# Onsager's bound, improved by the squares of the random-phase approximation: one N–O π bond and two lone pairs of nitrosyl chloride

Nitrosyl chloride (ClNO, SMILES O=NCl). It lies in the xy plane. Bond lengths in Å: O–N 1.16. We keep 6 electrons in 4 localized RHF/cc-pVDZ orbitals, and freeze the other 26. Filled in the mean field: 1 = πz(O–N), 2 = pz(Cl), 3 = p(Cl). Empty: 4 = πz*(O–N). The exchange integrals (pq|pq) listed below are rounded up, to keep the repulsion positive.

H = Σ h_pq E_pq + ½ Σ (pq|rs) (E_pq E_rs − δ_qr E_ps), where E_pq = a†_p↑ a_q↑ + a†_p↓ a_q↓. It is defined by these rounded integrals, in millihartree, with h_pq = h_qp and (pq|rs) = (qp|rs) = (rs|pq). Any others are zero.
h11 = −2202, h22 = −2375, h33 = −2374, h44 = −1875, h12 = −50, h14 = 72, h24 = −38
(11|11) = 601, (11|22) = 237, (11|33) = 228, (11|44) = 574, (22|22) = 514, (22|33) = 464, (22|44) = 262, (33|33) = 530, (33|44) = 250, (44|44) = 604
(12|12) = 6, (14|14) = 182, (23|23) = 29, (24|24) = 19, (34|34) = 2
(11|12) = −9, (11|14) = 54, (11|24) = −55, (22|12) = 4, (22|14) = −33, (22|24) = 46, (33|12) = 3, (33|14) = −30, (33|24) = 39, (44|12) = 3, (44|14) = −20, (44|24) = −55
(12|14) = −29, (12|24) = −1, (14|24) = −3, (23|34) = 5

Proved bounds are rounded outwards, the gaps between them come from the printed numbers, and a number after “at most” is rounded up. Means, estimates and other approximate numbers below are rounded one at a time, so a list of them can miss its exact total in the last digit, and one that shows as zero may just be small. The bounds and gains that are used to compare choices come from unrounded coefficients, so a proof with rounded ones can differ from them. Choices that are combined are tuned again together, so their gains do not simply add.

The aim is to bound the lowest energy E of 6 electrons from below, by writing H as nonnegative operators plus a one-electron operator. Write E12 for E_pq with p = 1 and q = 2, n1 = E11, T12 = E12 + E21 and |A|² = A†A.

## The repulsion as a sum of squares

Measure the densities from their mean-field values: δn1 = n1 − 2, δn2 = n2 − 2, δn3 = n3 − 2 and δn4 = n4. Let X_pq be δn_p for p = q and T_pq for p < q, and W = ½ Σ (pq|rs) X_pq X_rs, summed over p ≤ q and r ≤ s. Then H − W = Σ h_pq E_pq + J − S. Here J is the mean field's Hartree potential less its Hartree energy, and S = ½ Σ (pr|rq) E_pq is the self-interaction:
J = −7006 + 2132 n1 + 2430 n2 + 2444 n3 + 2172 n4 − 4 T12 − 18 T14 + 60 T24
S = 394.5 n1 + 284 n2 + 280.5 n3 + 403.5 n4 − 4 T12 + 16.5 T14 − 16.5 T24

Completing the square in each X in turn (a Cholesky factorization) writes W as a sum of squares of Hermitian operators, whose weights are all positive: δn1 301, δn2 210, δn3 55, δn4 26, T12 1.7, T14 17, T23 15, T24 0.28, T34 0.57. Dropping W, as Onsager did, leaves
H ≥ −7006 − 464.5 n1 − 229 n2 − 210.5 n3 − 106.5 n4 − 50 T12 + 37.5 T14 + 38.5 T24
A one-electron operator is least when the lowest eigenvectors of its matrix are filled with two electrons each. Its eigenvalues, rounded down, are −480.1, −226.1, −210.5 and −94, so E ≥ −7006 − 2·480.1 − 2·226.1 − 2·210.5 = −8839.4. Here and below, weights and slacks are shown rounded, but the weights' signs and the bounds on the eigenvalues were checked in exact arithmetic.

## A trial state

H is small enough to diagonalize numerically, so we use the ground state and its energy to choose a short trial state, allowing up to seven configurations and 26 determinants in all. For an upper bound, mix these configurations, where |↑22↓⟩ means a†_1↑ a†_2↑ a†_2↓ a†_3↑ a†_3↓ a†_4↓ acting on the vacuum, and so on:
φ1 = |2220⟩
φ2 = |0222⟩
φ3 = |↑22↓⟩ − |↓22↑⟩
φ4 = |↑↓22⟩ − |↓↑22⟩
The determinant |2220⟩ has the energy −2·2202 − 2·2375 − 2·2374 + 601 + 514 + 530 + 4·237 + 4·228 + 4·464 − 2·6 − 2·29 = −8611. By the Slater–Condon rules, the lower triangle of ⟨φi|H + 8611|φj⟩ is
φ1: 0
φ2: 182, 815
φ3: 2, −146, 1122
φ4: 6, −62, −58, 1470
Take ψ = 50 φ1 − 11 φ2 − φ3 − φ4. Then ⟨ψ|H + 8611|ψ⟩ = −104485 and ⟨ψ|ψ⟩ = 2625, so E ≤ −8611 − 104485/2625 ≤ −8650.8.

## Where the slack is

Dropping W treats every X as if it could stay at zero. But in |2220⟩ a transition density T_ia, from an orbital i to an emptier orbital a, has ⟨T_ia²⟩ = n_i − n_a, so the loss should be near ½ Σ (n_i − n_a)(ia|ia) = 182 + 19 + 2 = 203. The bounds are in fact about 188.6 apart, of which ⟨W⟩ in ψ is 132.7, and 55.9 is the one-electron operator's mean in ψ above its minimum.

## Squares that nearly vanish on the ground state

The de-excitation E_ia gives zero on the mean-field state, so a square built around it wastes little. With a little T_ia added, w E_ia + c T_ia = (w + c) E_ia + c E_ai has the form of an annihilation operator of the random-phase approximation. For any C = Σ c_pq X_pq and w > 0,
|w E_ia + C|²/w = w E_ai E_ia + ½ (T_ia C + C T_ia) + C²/w + ½ [E_ai − E_ia, C].
The two middle terms come out of W. The commutator is a one-electron operator, by [E_pq, E_rs] = δ_qr E_ps − δ_ps E_rq. The first term has to be paid for by the gap between the two orbitals' levels, which are the coefficients of n_i and n_a in the bound on H above. The operator E_ai E_ia is at most 2, and vanishes if a is empty or i is full, so for any split w = u + v with u, v ≥ 0,
2u (2 − n_i) + 2v n_a − w E_ai E_ia ≥ 0.
Subtracting this from H raises level i by 2u and lowers level a by 2v. For an estimate take C = c T_ia alone. It uses up the term ½ K T_ia² of W, where K = (ia|ia), when c + c²/w = K/2, and its commutator c (n_a − n_i) then gains c for each electron that i has more than a. The levels meet when 2w + 2c reaches their gap Δ, which gives c = KΔ/(2K + 2Δ).

| excitation i → a | K | Δ | c | w | estimated gain |
| --- | --- | --- | --- | --- | --- |
| 1 → 4 | 182 | 358 | 60.3 | 119 | 121 |
| 2 → 4 | 19 | 122.5 | 8 | 53 | 16 |
| 3 → 4 | 2 | 104 | 1 | 51 | 2 |

Excitations that share an orbital have to share its distance from the Fermi level, so begin with the best set that share none, leaving out any that gains under a tenth as much as the largest. That is 1 → 4 alone, for an estimated gain of 121. Once T_ia² is used up, W can stay positive only if its other terms with T_ia go too. So each further X_pq enters C with about (ia|pq)/(1 + 2c/w), less whatever any other squares already take of that coupling. Since all the levels have to fit around one Fermi level, we take w and its split into u and v from a numerical optimization of every coefficient, and then tune them to suit this rule for C.

For 1 → 4 take u = 100 and v = 0:
400 − 200 n1 − 100 E41E14 ≥ 0
|100 E14 + C14|²/100 ≥ 0, with C14 = 57.2 T14 + 25 δn1 − 15 δn2 − 14 δn3 − 9 δn4 − 13 T12 − T24
½ [E41 − E14, C14] = −57.2 n1 + 57.2 n4 + 0.5 T12 + 17 T14 − 6.5 T24

Subtract all these nonnegative operators from H. An exact Cholesky factorization confirms that what remains of W is still a sum of squares. Its terms in the T_ia² are roughly
1.1 T14² + 9.5 T24² + 1.0 T34²
Dropping it leaves
H ≥ −7406 − 207.3 n1 − 229 n2 − 210.5 n3 − 163.7 n4 − 50.5 T12 + 20.5 T14 + 45 T24
Its eigenvalues, rounded down, are −288.4, −210.5, −171.5 and −140.3, so E ≥ −7406 − 2·288.4 − 2·210.5 − 2·171.5 = −8746.8.

The lower bound is at most 96.0 below the upper bound. Evaluating each nonnegative part in ψ shows where that slack lies.

| part | slack |
| --- | --- |
| the bound on E41E14 | 9.3 |
| the square for 1 → 4 | 12.6 |
| what remains of W | 24.9 |
| the one-electron part | 49.2 |

## What to add next

- A square for another excitation takes its exchange integral out of W, but competes for the same gaps.
- The bound on E_ai E_ia is loose when both electrons have moved from i to a. Squares of pair operators can put that slack to use. A plain square leaves a loss of K − 2c = K²/(K + Δ), which is roughly twice the pair's true correlation energy, so they should win back about half of that.
- Any sum q of the δn is an integer, so q(q + 1) ≥ 0 and q(q − 1) ≥ 0. Subtracting a multiple of the first spends some of W to lower those orbitals' levels, and of the second to raise them, which can leave more room for u and v.
- A leftover term in T_ia lets the one-electron part mix i and a without paying any repulsion. Centring the squares on another density adds that density's potential, which can cancel the term.

With every coefficient optimized numerically, the inequalities used so far would give about −8744.9. The table has a selection of candidates. The last column is how much each candidate would add to that, optimized in the same way (computed, not proved).

| candidate | evidence | gain |
| --- | --- | --- |
| a square for 2 → 4 | what remains of W's T24² term is 18 in ψ, and level 4 is now 65 above level 2 | 41.4 |
| a square for 3 → 4 | what remains of W's T34² term is 2 in ψ, and level 4 is now 47 above level 3 | 10.7 |
| pair squares for 1 → 4 | ½ K²/(K + Δ) ≈ 30.7 | 8.0 |
| a downward shift of levels 1 and 4 | now at −207 and −164 | 0.0 |
| an upward shift of levels 1 and 4 | now at −207 and −164 | 8.3 |
| new centres | T24 has the coefficient 45, and level 4 is now 65 above level 2 | 33.0 |

Go through the best candidates in order of gain, keeping each that still adds enough to those already kept, up to three now and two more in a second and last round. What counts as enough is set afresh in each round, from its best gain and the distance to the upper bound. Take a square for 2 → 4 and new centres, for a bound of about −8687.0. We also tried a square for 3 → 4 on top of the two taken, but the gain was only 1.9.

After that the others would add: a square for 3 → 4, 1.9; pair squares for 1 → 4, 16.9; a downward shift of levels 1 and 4, 0.0; an upward shift of levels 1 and 4, 6.5.

Take pair squares for 1 → 4 and an upward shift of levels 1 and 4 as well, for a bound of about −8662.9.

## The improved proof

Start again from Onsager's form of H, with new weights and with operators D in place of the C. The weights are found as before, and the D follow the same rule as the C. With that rule and the rounding, the proof can fall short of the optimized bound.

With the pair operator P_p = a_p↓ a_p↑, the bound on E_ai E_ia still holds after subtracting 2u |P_i†|² + 2v |P_a|². Put in their place 2u |P_i† + t P_a†|² + 2v |P_a + t P_i|², which nearly vanish if −t is near the amplitude for moving the pair from i to a. Since 2 (P_a†P_i + P_i†P_a) = T_ia² − 2 E_ai E_ia + n_a − n_i, 2|P_i|² ≤ n_i and 2|P_a†|² ≤ 2 − n_a, that gives
2u (2 − n_i) + 2v n_a + ½ s (T_ia² + n_a − n_i) + u t² (2 − n_a) + v t² n_i − w E_ai E_ia ≥ 0,
where s = 2 (u + v) t and w = u + v + s. We round u t² and v t² up.

For 1 → 4 take u = 96, v = 0 and s = 51, so that t ≈ 0.27:
397.6 − 217.5 n1 + 18.7 n4 + 25.5 T14² − 147 E41E14 ≥ 0
|147 E14 + D14|²/147 ≥ 0, with D14 = 49 T14 + 31.9 δn1 − 19.4 δn2 − 17.6 δn3 − 12.5 δn4 − 17.4 T12 − 1.4 T24
½ [E41 − E14, D14] = −49 n1 + 49 n4 + 0.7 T12 + 22.2 T14 − 8.7 T24

For 2 → 4 take u = 58 and v = 0:
232 − 116 n2 − 58 E42E24 ≥ 0
|58 E24 + D24|²/58 ≥ 0, with D24 = 8.2 T24 − 42.3 δn1 + 35.5 δn2 + 30.1 δn3 − 42.9 δn4 − T12 − 0.5 T14
½ [E42 − E24, D24] = −8.2 n2 + 8.2 n4 + 0.25 T12 − 0.5 T14 + 39.2 T24

To shift the levels take
160(δn1 + δn4)(δn1 + δn4 − 1) ≥ 0

To recentre, replace each X by X − x in the D and in what remains of W, and each E_ia in its square by E_ia − x_ia/2. These squares stay nonnegative, and the commutators don't change. The x are tuned numerically along with the weights, and x_ia tends to have the opposite sign to the leftover coefficient of T_ia:
−0.12 for δn1, −0.04 for δn2, 0.14 for δn4, 0.1 for T12, −0.02 for T14, −0.06 for T24
The old squares minus the new ones is linear in the X, and joins the one-electron part. It is Σ (pq|rs) x_pq (X_rs − ½ x_rs) + ½ Σ (w − 2s) x_ia (T_ia − ½ x_ia), less 2λ q(x)(q − ½ q(x)) for each shift λ q(q ± 1), where q(x) is q at X = x. That comes to
64.0919 − 6.32 n1 − 14.02 n2 − 12.36 n3 + 2.8 n4 + 2.58 T12 − 14.77 T14 − 5.86 T24

Subtract all these nonnegative operators from H. An exact Cholesky factorization confirms that what remains of W is still a sum of squares. Its terms in the T_ia² are roughly
0.16 T14² + 0.13 T24² + 1.0 T34²
Dropping it leaves
H ≥ −7891.5081 − 44.32 n1 − 118.82 n2 − 222.86 n3 − 19.6 n4 − 48.37 T12 + 1.03 T14 + 2.14 T24
Its eigenvalues, rounded down, are −222.9, −142.7, −20.6 and −19.6, so E ≥ −7891.5081 − 2·222.9 − 2·142.7 − 2·20.6 = −8663.9081.

The lower bound is at most 13.2 below the upper bound. Evaluating each nonnegative part in ψ shows where that slack lies.

| part | slack |
| --- | --- |
| the bound on E41E14 | 0.5 |
| the square for 1 → 4 | 2.6 |
| the bound on E42E24 | 0.0 |
| the square for 2 → 4 | 2.7 |
| 160(δn1 + δn4)(δn1 + δn4 − 1) | 0.0 |
| what remains of W | 5.3 |
| the one-electron part | 1.9 |
| rounding of the total and of the rows above | 0.2 |

## Result

So, rounding outwards, −8664.0 ≤ E ≤ −8650.8 is proved for this Hamiltonian. The window is 13.2 millihartree wide, against the 39.8 by which the upper bound lies below the mean-field determinant. Diagonalizing in floating point gives E ≈ −8651.4, which isn't part of the proof.

# The same method for the π electrons of azete with its C4–H7 bond stretched to 1.50 Å

Azete (C₃H₃N, SMILES C1=CN=C1, with its heavy atoms numbered from the left), with its C4–H7 bond stretched from 1.08 to 1.50 Å. Bond lengths in Å: C1–C2 1.33; N–C4 1.27. We keep 4 electrons in 4 delocalized RHF/cc-pVDZ orbitals, named by their main parts, and freeze the other 24. Filled in the mean field: 1 = p(C1) + p(C2) + p(N) + p(C4), 2 = p(C1) + p(C2) − p(N) − p(C4). Empty: 3 = p(C1) − p(C2) − p(N) + p(C4), 4 = p(C1) − p(C2) + p(N) − p(C4).

H = Σ h_pq E_pq + ½ Σ (pq|rs) (E_pq E_rs − δ_qr E_ps), where E_pq = a†_p↑ a_q↑ + a†_p↓ a_q↓. It is defined by these rounded integrals, in millihartree, with h_pq = h_qp and (pq|rs) = (qp|rs) = (rs|pq). Any others are zero.
h11 = −1579, h22 = −1345, h33 = −1224, h44 = −1050, h12 = 27, h13 = 26, h14 = −16, h23 = −18, h24 = 33, h34 = 27
(11|11) = 401, (11|22) = 374, (11|33) = 381, (11|44) = 390, (22|22) = 378, (22|33) = 367, (22|44) = 381, (33|33) = 392, (33|44) = 395, (44|44) = 410
(12|12) = 105, (13|13) = 85, (14|14) = 61, (23|23) = 56, (24|24) = 91, (34|34) = 124
(11|12) = −34, (11|13) = −11, (11|14) = 9, (11|23) = 7, (11|24) = −18, (11|34) = −31, (22|12) = 7, (22|13) = −13, (22|14) = 19, (22|23) = 13, (22|24) = −8, (22|34) = 14, (33|12) = −4, (33|13) = −2, (33|14) = −11, (33|23) = −11, (33|24) = −6, (33|34) = −4, (44|12) = −13, (44|13) = 1, (44|14) = 8, (44|23) = 7, (44|24) = −2, (44|34) = −12
(12|13) = 8, (12|14) = −11, (12|23) = −11, (12|24) = 31, (12|34) = 104, (13|14) = −19, (13|23) = 3, (13|24) = 82, (13|34) = −19, (14|23) = 55, (14|24) = −9, (23|24) = 12, (23|34) = −7, (24|34) = 9

The aim is to bound the lowest energy E of 4 electrons from below, by writing H as nonnegative operators plus a one-electron operator.

## The repulsion as a sum of squares

Measure the densities from their mean-field values: δn1 = n1 − 2, δn2 = n2 − 2, δn3 = n3 and δn4 = n4. Then H − W = Σ h_pq E_pq + J − S.
J = −3054 + 1550 n1 + 1504 n2 + 1496 n3 + 1542 n4 − 54 T12 − 48 T13 + 56 T14 + 40 T23 − 52 T24 − 34 T34
S = 326 n1 + 315 n2 + 328.5 n3 + 343 n4 − 16.5 T12 − 12 T13 + 14.5 T14 + 9.5 T23 − 14 T24 − 11.5 T34

Completing the square in each X in turn (a Cholesky factorization) writes W as a sum of squares of Hermitian operators, whose weights are all positive: δn1 201, δn2 15, δn3 13, δn4 4.2, T12 14, T13 33, T14 9.8, T23 0.28, T24 2.0, T34 5.0. Dropping W, as Onsager did, leaves
H ≥ −3054 − 355 n1 − 156 n2 − 56.5 n3 + 149 n4 − 10.5 T12 − 10 T13 + 25.5 T14 + 12.5 T23 − 5 T24 + 4.5 T34
Its eigenvalues, rounded down, are −357.2, −157.3, −54.6 and 150.4, so E ≥ −3054 − 2·357.2 − 2·157.3 = −4083.

## A trial state

H is small enough to diagonalize numerically, so we use the ground state and its energy to choose a short trial state, allowing up to seven configurations and 26 determinants in all. For an upper bound, mix these configurations, where |2200⟩ means a†_1↑ a†_1↓ a†_2↑ a†_2↓ acting on the vacuum, and so on:
φ1 = |2200⟩
φ2 = |↑↓↑↓⟩ − |↑↓↓↑⟩ − |↓↑↑↓⟩ + |↓↑↓↑⟩
φ3 = |2020⟩
φ4 = |2002⟩
φ5 = |0220⟩
φ6 = |0202⟩
φ7 = |0022⟩
The determinant |2200⟩ has the energy −2·1579 − 2·1345 + 401 + 378 + 4·374 − 2·105 = −3783. By the Slater–Condon rules, the lower triangle of ⟨φi|H + 3783|φj⟩ is
φ1: 0
φ2: −274, 3822
φ3: 56, 306, 324
φ4: 91, 252, 124, 774
φ5: 85, 252, 105, 0, 771
φ6: 61, 306, 0, 105, 124, 1123
φ7: 0, −274, 61, 85, 91, 56, 1369
Take ψ = 50 φ1 + 5 φ2 − 8 φ3 − 6 φ4 − 5 φ5 − 3 φ6 + 2 φ7. Then ⟨ψ|H + 3783|ψ⟩ = −163732 and ⟨ψ|ψ⟩ = 2738, so E ≤ −3783 − 163732/2738 ≤ −3842.7.

## Where the slack is

Dropping W treats every X as if it could stay at zero. But in |2200⟩ a transition density T_ia, from an orbital i to an emptier orbital a, has ⟨T_ia²⟩ = n_i − n_a, so the loss should be near ½ Σ (n_i − n_a)(ia|ia) = 85 + 61 + 56 + 91 = 293. The bounds are in fact about 240.3 apart, of which ⟨W⟩ in ψ is 188.0, and 52.2 is the one-electron operator's mean in ψ above its minimum. Rounding accounts for the remaining 0.1.

## Squares that nearly vanish on the ground state

| excitation i → a | K | Δ | c | w | estimated gain |
| --- | --- | --- | --- | --- | --- |
| 1 → 3 | 85 | 298.5 | 33 | 116 | 66 |
| 1 → 4 | 61 | 504 | 27 | 225 | 54 |
| 2 → 3 | 56 | 99.5 | 18 | 32 | 36 |
| 2 → 4 | 91 | 305 | 35.04 | 117 | 70 |

Excitations that share an orbital have to share its distance from the Fermi level, so begin with the best set that share none, leaving out any that gains under a tenth as much as the largest. That is 1 → 3 and 2 → 4, for an estimated gain of 136. Once T_ia² is used up, W can stay positive only if its other terms with T_ia go too. So each further X_pq enters C with about (ia|pq)/(1 + 2c/w), less whatever any other squares already take of that coupling.

For 1 → 3 take u = 85 and v = 0:
340 − 170 n1 − 85 E31E13 ≥ 0
|85 E13 + C13|²/85 ≥ 0, with C13 = 26.5 T13 − 3 δn1 − 7 δn2 + δn4 − 2 T12 − 11 T14 − T23 + 23.4 T24 − 15 T34
½ [E31 − E13, C13] = −26.5 n1 + 26.5 n3 + 0.5 T12 − 1.5 T13 + 7.5 T14 − T23 − 5.5 T34

For 2 → 4 take u = 0 and v = 100:
200 n4 − 100 E42E24 ≥ 0
|100 E24 + C24|²/100 ≥ 0, with C24 = 29.9 T24 − 10 δn1 − 3 δn2 − 4 δn3 − 2 δn4 + 20 T12 + 27.5 T13 − 2 T14 + 8 T23 + 11 T34
½ [E42 − E24, C24] = −29.9 n2 + 29.9 n4 + T12 + 10 T14 − 5.5 T23 − 0.5 T24 + 4 T34

Subtract all these nonnegative operators from H. An exact Cholesky factorization confirms that what remains of W is still a sum of squares. Its terms in the T_ia² are roughly
0.18 T13² + 29 T14² + 27 T23² + 0.22 T24²
Dropping it leaves
H ≥ −3394 − 158.5 n1 − 126.1 n2 − 83 n3 − 80.9 n4 − 12 T12 − 8.5 T13 + 8 T14 + 19 T23 − 4.5 T24 + 6 T34
Its eigenvalues, rounded down, are −163.1, −132.4, −80.2 and −72.9, so E ≥ −3394 − 2·163.1 − 2·132.4 = −3985.

The lower bound is at most 142.3 below the upper bound.

| part | slack |
| --- | --- |
| the bound on E31E13 | 7.6 |
| the square for 1 → 3 | 9.1 |
| the bound on E42E24 | 9.7 |
| the square for 2 → 4 | 6.8 |
| what remains of W | 77.3 |
| the one-electron part | 31.7 |
| rounding of the total and of the rows above | 0.1 |

## What to add next

With every coefficient optimized numerically, the inequalities used so far would give about −3978.7. The table has a selection of candidates. The last column is how much each candidate would add to that, optimized in the same way (computed, not proved).

| candidate | evidence | gain |
| --- | --- | --- |
| a square for 1 → 4 | what remains of W's T14² term is 49 in ψ, and level 4 is now 78 above level 1 | 29.0 |
| a square for 2 → 3 | what remains of W's T23² term is 36 in ψ, and level 3 is now 43 above level 2 | 22.3 |
| pair squares for 1 → 3 | ½ K²/(K + Δ) ≈ 9.4 | 5.3 |
| pair squares for 2 → 4 | ½ K²/(K + Δ) ≈ 10.5 | 5.6 |
| a downward shift of level 2 | now at −126 | 0.3 |
| an upward shift of level 3 | now at −83 | 0.2 |
| new centres | T23 has the coefficient 19, and level 3 is now 43 above level 2 | 20.4 |

Take a square for 1 → 4, a square for 2 → 3 and new centres, for a bound of about −3912.6.

After that the others would add: pair squares for 1 → 3, 4.4; pair squares for 2 → 4, 4.9; a downward shift of level 2, 0.4; an upward shift of level 3, 0.2. None of these is much more than a tenth of the distance to the upper bound, so stop there.

## The improved proof

Start again from Onsager's form of H, with new weights and with operators D in place of the C.

For 1 → 3 take u = 66 and v = 0:
264 − 132 n1 − 66 E31E13 ≥ 0
|66 E13 + D13|²/66 ≥ 0, with D13 = 24.6 T13 − 2 δn1 − 6 δn2 + 2 δn4 − 3 T12 − 5.5 T14 + 1.4 T23 + 22.4 T24 − 15 T34
½ [E31 − E13, D13] = −24.6 n1 + 24.6 n3 − 0.7 T12 − T13 + 7.5 T14 − 1.5 T23 − 2.75 T34

For 2 → 4 take u = 0 and v = 71:
142 n4 − 71 E42E24 ≥ 0
|71 E24 + D24|²/71 ≥ 0, with D24 = 27.2 T24 − 9 δn1 − 2 δn2 − 3 δn3 − 2 δn4 + 19 T12 + 24.1 T13 − 2 T14 + 5.4 T23 + 11 T34
½ [E42 − E24, D24] = −27.2 n2 + 27.2 n4 + T12 + 9.5 T14 − 5.5 T23 + 2.7 T34

For 1 → 4 take u = 32 and v = 27:
128 − 64 n1 + 54 n4 − 59 E41E14 ≥ 0
|59 E14 + D14|²/59 ≥ 0, with D14 = 20.2 T14 + 4 δn1 + 9 δn2 − 5 δn3 + 4 δn4 − 4 T12 − 4.9 T13 + 23.9 T23 − 1.6 T24 + T34
½ [E41 − E14, D14] = −20.2 n1 + 20.2 n4 + 0.8 T12 − 0.5 T13 − 2 T24 − 2.45 T34

For 2 → 3 take u = 7 and v = 9:
28 − 14 n2 + 18 n3 − 16 E32E23 ≥ 0
|16 E23 + D23|²/16 ≥ 0, with D23 = 10.5 T23 + 2 δn1 + 3 δn2 − 3 δn3 + 2 δn4 − 4 T12 + 0.4 T13 + 6.5 T14 + 1.2 T24 − 4 T34
½ [E32 − E23, D23] = −10.5 n2 + 10.5 n3 − 0.2 T12 − 2 T13 + 3 T23 + 2 T24 + 0.6 T34

To recentre, replace each X by X − x in the D and in what remains of W, and each E_ia in its square by E_ia − x_ia/2. The x are tuned numerically along with the weights, and x_ia tends to have the opposite sign to the leftover coefficient of T_ia:
−0.1 for δn1, −0.18 for δn2, 0.18 for δn3, 0.1 for δn4, 0.3 for T12, −0.02 for T13, 0.04 for T14, −0.18 for T23, −0.26 for T34
The old squares minus the new ones is linear in the X, and joins the one-electron part. It is Σ (pq|rs) x_pq (X_rs − ½ x_rs) + ½ Σ w x_ia (T_ia − ½ x_ia). That comes to
10.3028 − 2.66 n1 − 4.14 n2 + 7.32 n3 + 2.78 n4 + 5.96 T12 + 6.86 T13 − 14.7 T14 − 15.18 T23 + 4.76 T24 − 0.74 T34

Subtract all these nonnegative operators from H. An exact Cholesky factorization confirms that what remains of W is still a sum of squares. Its terms in the T_ia² are roughly
0.13 T13² + 0.23 T14² + 0.49 T23² + 0.14 T24²
Dropping it leaves
H ≥ −3463.6972 − 116.86 n1 − 108.44 n2 − 102.28 n3 − 91.62 n4 − 5.44 T12 + 0.36 T13 − 6.2 T14 + 1.32 T23 − 0.24 T24 + 5.66 T34
Its eigenvalues, rounded down, are −120.9, −106.2, −104.2 and −88.1, so E ≥ −3463.6972 − 2·120.9 − 2·106.2 = −3917.8972.

The lower bound is at most 75.2 below the upper bound.

| part | slack |
| --- | --- |
| the bound on E31E13 | 5.9 |
| the square for 1 → 3 | 10.3 |
| the bound on E42E24 | 6.9 |
| the square for 2 → 4 | 9.7 |
| the bound on E41E14 | 6.4 |
| the square for 1 → 4 | 11.8 |
| the bound on E32E23 | 2.4 |
| the square for 2 → 3 | 6.7 |
| what remains of W | 9.0 |
| the one-electron part | 6.0 |
| rounding of the total and of the rows above | 0.1 |

## Result

So, rounding outwards, −3917.9 ≤ E ≤ −3842.7 is proved for this Hamiltonian. The window is 75.2 millihartree wide, against the 59.7 by which the upper bound lies below the mean-field determinant. Diagonalizing in floating point gives E ≈ −3847.4, which isn't part of the proof.